Relaxation of a shock in a biased exclusion process with up to 2 particles a site

A particle hops from a site with a to a neighbour with b at rate u(a)v(b) times 3/4 to the right and 1/4 to the left, where u(1…2) = 3, 4 and v(0…1) = 1, 4. Detailed balance makes minus the generator similar to a symmetric H = Σhᵢ on the infinite chain. Bound Δ, the infimum of its positive spectrum over finite changes to the empty chain, the full chain and the kink that is empty on the left and full on the right.

All bounds are rounded outwards (lower ones down, upper ones up). The percentage width comes from the printed bounds, as does the percentage after “more than”, which is rounded up.

By occupations, minus the generator has these nonzero blocks on one bond:
01 10: [[3,−3], [−9,9]]/4, eigenvalues 0, 3
02 11 20: [[1,−1,0], [−9,12,−3], [0,−3,3]], characteristic polynomial x(x² − 16x + 33), eigenvalues 0, 8 − √31, 8 + √31
12 21: [[4,−4], [−12,12]], eigenvalues 0, 16
The largest eigenvalue of any block is at most 16. The slowest blocks on two bonds are
001 010 100: [[3,−3,0], [−9,12,−3], [0,−9,9]]/4, characteristic polynomial x(16x² − 96x + 117), eigenvalues 0, (12 − 3√3)/4, (12 + 3√3)/4
002 011 020 101 110 200: [[4,−4,0,0,0,0], [−36,51,−12,−3,0,0], [0,−12,16,0,−4,0], [0,−9,0,12,−3,0], [0,0,−36,−9,57,−12], [0,0,0,0,−12,12]]/4, characteristic polynomial x(16x⁵ − 608x⁴ + 7717x³ − 38112x² + 78669x − 56160), eigenvalues 0, 1.61, 2.86, 3.37, 14.0, …
012 021 102 111 120 201 210: [[19,−16,−3,0,0,0,0], [−48,52,0,−4,0,0,0], [−9,0,13,−4,0,0,0], [0,−36,−36,96,−12,−12,0], [0,0,0,−12,28,0,−16], [0,0,0,−12,0,15,−3], [0,0,0,0,−48,−9,57]]/4, eigenvalues 0, 1.85, 3.52, 3.99, 16.1, …

Upper bounds. A lone particle or hole has the band w(1 − (√3/2)cos k), with w = 3 or 16, so Δ ≤ 0.401924. A kink's sector has exactly one zero mode, so by min–max the second level of any truncation is at least Δ. The configurations …00122…, …001022…, …002122…, …0010022…, …0011122…, …0022122… give [[19,−3,−16,0,0,0], [−9,16,0,−3,−4,0], [−48,0,68,0,−4,−16], [0,−9,0,16,0,0], [0,−36,−36,0,115,0], [0,0,−48,0,0,68]]/4, whose lowest level is about 0.402 and whose second is at most 2.92. A droplet, a few particles in the empty chain or holes in the full one, has no zero mode, so its first level counts. It is taken up to translation, at k = 0. Keeping more and more configurations:
sector of | configurations kept | Δ ≤ | seconds, including any abandoned larger truncations
…0022… | 5, 19, 147 | 4.25, 2.08, 0.862 | 0.7
…00122… | 6, 22, 164 | 2.92, 1.54, 0.775 | 0.7
…00200… | 3, 5, 9, 15, 31 | 1.12, 0.977, 0.895, 0.854, 0.822 | 0.05
…002100… | 8, 19, 53, 134, 526 | 1.73, 1.39, 1.28, 1.25, 1.24 | 1
…22022… | 3, 5, 9, 15, 31 | 2.15, 1.93, 1.88, 1.88, 1.88 | 0.06
…220122… | 8, 19, 53, 134, 526 | 3.03, 2.56, 2.47, 2.47, 2.47 | 1

Lower bounds. Let εₘ be the least nonzero level of m consecutive terms with open ends. Terms more than 1 apart commute, so their products are ≥ 0, and ‖h‖ ≤ 16. Squaring the block and adding its translates, as Knabe did, then gives Δ ≥ (mεₘ − 16)/(m − 1), which no length below makes positive. More flexibly, a semidefinite program makes Σᵢⱼhᵢhⱼ/(m − |i − j|) − γΣhᵢ/m + Y⊗1 − 1⊗Y ≥ 0 on the block, where Y acts on the excited states of m − 1 terms, within each class of strings that they connect. Over all translates Y cancels and only distant products are missing, so H² ≥ γH and Δ ≥ γ.
m | largest matrix | εₘ ≥ | particles in it | unknowns in Y | γ | seconds
2 | 7 | 1.609 | 2 | 5 | fails (≈ −0.16) | 0.02
3 | 19 | 1.162 | 1 | 57 | 0.401923 | 0.06
4 | 51 | 0.8981 | 1 | – | not run | 0.02
5 | 141 | 0.7499 | 1 | – | not run | 0.06
6 | 393 | 0.6592 | 1 | – | not run | 0.4

What mattered at m = 3. Each version of that inequality is limited by a worst block state (uncertified), whose products at distance 0, 1, … add up to about the best γ, in units of its energy. With Y = 0 it has 32, 48, 20% of its energy on successive terms, whereas Y forces equal shares.
version | % of its energy in the leading parts of h, by particles n on the bond | products by distance | γ
Y = 0 | n = 2: 67, n = 3: 33 | 7.941, −8.799, 0.001 | none
no products beyond distance 1 | n = 2: 82, n = 3: 17, n = 1: 1 | 5.293, −5.114 | 0.179
full | n = 1: 100 | 3.000, −2.598, ≈0 | 0.401923

So 0.401923 ≤ Δ ≤ 0.401924, a width of under 0.001% of the upper bound. No kink or droplet has a positive level more than 0.00025% below the lower of the lone particle's and hole's bands.